Intermediate Hamiltonians for the Lorentzian-screened Coulomb potential

In the continuum in three dimensions, H = −½∇² + V(r) in atomic units, with V(r) = −1/(r(1 + 0.0005r²)). Bound the lowest level E with ℓ = 2 and with ℓ = 3, by splitting off a solvable Coulomb Hamiltonian H₀ and projecting the rest on N functions. Errors, in brackets, are relative to the binding energy.

Bounds are rounded outwards (lower ones down, upper ones up), and the Sturmians' κ and Z in the safe direction. Errors come from the printed numbers.

Write H = H₀ + W with W > 0. By Cauchy–Schwarz, W ≥ Σ|i⟩(B⁻¹)ᵢⱼ⟨j| for any N functions, where Bᵢⱼ = ⟨i|1/W|j⟩. Bazley takes H₀'s lowest eigenstates, so the levels are bounded below by those of an N×N matrix, but capped at the first level of H₀ that is left out. Ritz's upper bound uses ⟨i|W|j⟩ in place of B⁻¹. Integrals and eigenvalues are enclosed in interval arithmetic, and errors are measured from the middle of a validated node count's interval. The tables give that matrix's lowest eigenvalue, the cap, and the resulting bounds.

For ℓ = 2, −0.050766725 < E < −0.050766724, and the next level is between −0.0232911 and −0.0232910. The base potential −1.05/r leaves W = (1.05 − 2000/(2000 + r²))/r. H₀'s levels begin −49/800, −441/12800 and −0.02205, and its first two reduced radial functions are r³e^(−7r/20) and (1 − 7r/80)r³e^(−21r/80). In the first, ⟨1/W⟩ ≈ 96.4112, whose inverse 0.0103722 replaces ⟨W⟩ ≈ 0.0105018. For N = 2, with normalized functions, B ≈ [[96.4112, −1.19836], [−1.19836, 90.0692]] and B⁻¹ ≈ [[0.0103740, 0.000138024], [0.000138024, 0.0111044]].
N | matrix's lowest | cap | lower | Ritz | lower, next level
1 | −0.050878 | −441/12800 | −0.05088 (0.22%) | −0.050748 (0.037%) | −0.0345 (48%)
2 | −0.050877 | −0.02205 | −0.05088 (0.22%) | −0.050749 (0.035%) | −0.023349 (0.25%)
3 | −0.050874 | −49/3200 | −0.05088 (0.22%) | −0.050751 (0.031%) | −0.023347 (0.24%)
4 | −0.050871 | −9/800 | −0.05088 (0.22%) | −0.050752 (0.029%) | −0.023346 (0.24%)
6 | −0.050868 | −49/7200 | −0.05087 (0.20%) | −0.050753 (0.027%) | −0.023345 (0.23%)

The deeper base −2.8/r, tuned for N = 6, has the levels −98/225, −0.245 and −0.1568. In its lowest state, ⟨1/W⟩ ≈ 2.07166, whose inverse 0.482705 replaces ⟨W⟩ ≈ 0.561856. For N = 2, with normalized functions, B ≈ [[2.071659, −0.6569618], [−0.6569618, 4.081304]] and B⁻¹ ≈ [[0.508671, 0.0818800], [0.0818800, 0.258200]].
N | matrix's lowest | cap | lower | Ritz | lower, next level
1 | 0.04715 | −0.245 | −0.245 (383%) | 0.127 (350%) | −0.245 (952%)
2 | −0.04403 | −0.1568 | −0.157 (209%) | −0.0401 (21%) | −0.157 (574%)
3 | −0.050659 | −49/450 | −0.1089 (115%) | −0.05051 (0.51%) | −0.1089 (368%)
4 | −0.0507768 | −0.08 | −0.0800 (58%) | −0.050753 (0.027%) | −0.0800 (243%)
6 | −0.0507768 | −98/2025 | −0.050777 (0.020%) | −0.050753 (0.027%) | −0.0484 (108%)
The cap sets the lower bound on E at N = 1, 2, 3 and 4.

Bound Coulomb states are not complete, but the Sturmians Sₙ, which are r³ e^(−κr) times Laguerre polynomials orthonormal in the weight 1/r, are. With a base −Z/r, they make H₀ + ½κ² diagonal, with entries κ(n + 3) − Z for n = 0, 1, …. Projecting W on Sₙ/r then proves E ≥ −½κ² if that diagonal plus B⁻¹ is positive, and no omitted entry is negative. Any Z ≥ 1 keeps W positive, and Z is taken about as large as the omitted entries allow. The Ritz column uses its own κ, at which −½κ² is its result. For N = 1, κ = 0.318664 and Z = 1.27 give the entries −0.314008 and 0.004656, and B⁻¹ ≈ 0.31400868 lifts the first to 6.8×10⁻⁷. For N = 2, κ = 0.31864413 and Z = 1.59 give the entries −0.63406761, −0.31542348 and 0.00322065. Then B ≈ [[1.573030179, 0.08281528249], [0.08281528249, 1.492928549]], and the sum [[0.0035100947, −0.035367518], [−0.035367518, 0.35636284]] has determinant 6.0×10⁻⁹.
N | κ | Z | lower | Sturmian Ritz | time
1 | 0.318664 | 1.27 | −0.0507734 (0.013%) | −0.05033 (0.86%) | 60 ms
2 | 0.31864413 | 1.59 | −0.05076705 (0.00064%) | −0.05076597 (0.0015%) | 0.2 s
From below, one Sturmian beats the best result with six bound states.

For ℓ = 3, −0.023980708 < E < −0.023980707, and the next level is between −0.01038156 and −0.01038155. With the base −1.05/r, H₀'s levels begin −441/12800, −0.02205 and −49/3200, and its first two reduced radial functions are r⁴e^(−21r/80) and (1 − 21r/400)r⁴e^(−21r/100). In the first, ⟨1/W⟩ ≈ 95.6205, whose inverse 0.0104580 replaces ⟨W⟩ ≈ 0.0104998. For N = 2, with normalized functions, B ≈ [[95.6205, 4.67682], [4.67682, 86.1153]] and B⁻¹ ≈ [[0.0104859, −0.000569475], [−0.000569475, 0.0116433]].
N | matrix's lowest | cap | lower | Ritz | lower, next level
1 | −0.0239951 | −0.02205 | −0.023996 (0.064%) | −0.023953 (0.12%) | −0.0221 (113%)
2 | −0.0239911 | −49/3200 | −0.023992 (0.047%) | −0.0239755 (0.022%) | −0.0154 (48%)
3 | −0.02398872 | −9/800 | −0.0239888 (0.034%) | −0.0239786 (0.0088%) | −0.01125 (8.4%)
4 | −0.02398784 | −441/51200 | −0.0239879 (0.030%) | −0.0239794 (0.0055%) | −0.010392 (0.10%)
6 | −0.02398728 | −0.0055125 | −0.0239873 (0.027%) | −0.02397980 (0.0038%) | −0.0103905 (0.086%)

The deeper base −2.1/r, tuned for N = 6, has the levels −441/3200, −0.0882 and −49/800. In its lowest state, ⟨1/W⟩ ≈ 7.47947, whose inverse 0.133699 replaces ⟨W⟩ ≈ 0.148461. For N = 2, with normalized functions, B ≈ [[7.479466, −1.997352], [−1.997352, 12.21305]] and B⁻¹ ≈ [[0.139805, 0.0228641], [0.0228641, 0.0856189]].
N | matrix's lowest | cap | lower | Ritz | lower, next level
1 | −0.00411 | −0.0882 | −0.0882 (268%) | 0.0107 (145%) | −0.0882 (750%)
2 | −0.023272 | −49/800 | −0.0613 (156%) | −0.0227 (5.3%) | −0.0613 (490%)
3 | −0.02398299 | −0.045 | −0.0450 (88%) | −0.0239761 (0.019%) | −0.0450 (333%)
4 | −0.02398323 | −441/12800 | −0.0345 (44%) | −0.0239768 (0.016%) | −0.0345 (232%)
6 | −0.02398326 | −0.02205 | −0.0239833 (0.011%) | −0.0239769 (0.016%) | −0.0221 (113%)
The cap sets the lower bound on E at N = 1, 2, 3 and 4.

With Sturmians, the entries are κ(n + 4) − Z. For N = 1, κ = 0.21959 and Z = 1.09 give the entries −0.21164 and 0.00795, and B⁻¹ ≈ 0.2116449 lifts the first to 4.9×10⁻⁶. For N = 2, κ = 0.2190075 and Z = 1.31 give the entries −0.43397, −0.2149625 and 0.004045. Then B ≈ [[2.24972969, 0.375142270], [0.375142270, 2.07330710]], and the sum [[0.024356272, −0.082929132], [−0.082929132, 0.28236384]] has determinant 9.0×10⁻⁸.
N | κ | Z | lower | Sturmian Ritz | time
1 | 0.21959 | 1.09 | −0.02411 (0.54%) | −0.0221 (7.8%) | 50 ms
2 | 0.2190075 | 1.31 | −0.0239822 (0.0062%) | −0.02387 (0.46%) | 0.2 s
3 | 0.21900182 | 1.53 | −0.02398090 (0.00080%) | −0.0239795 (0.0050%) | 0.4 s
From below, two Sturmians beat the best result with six bound states.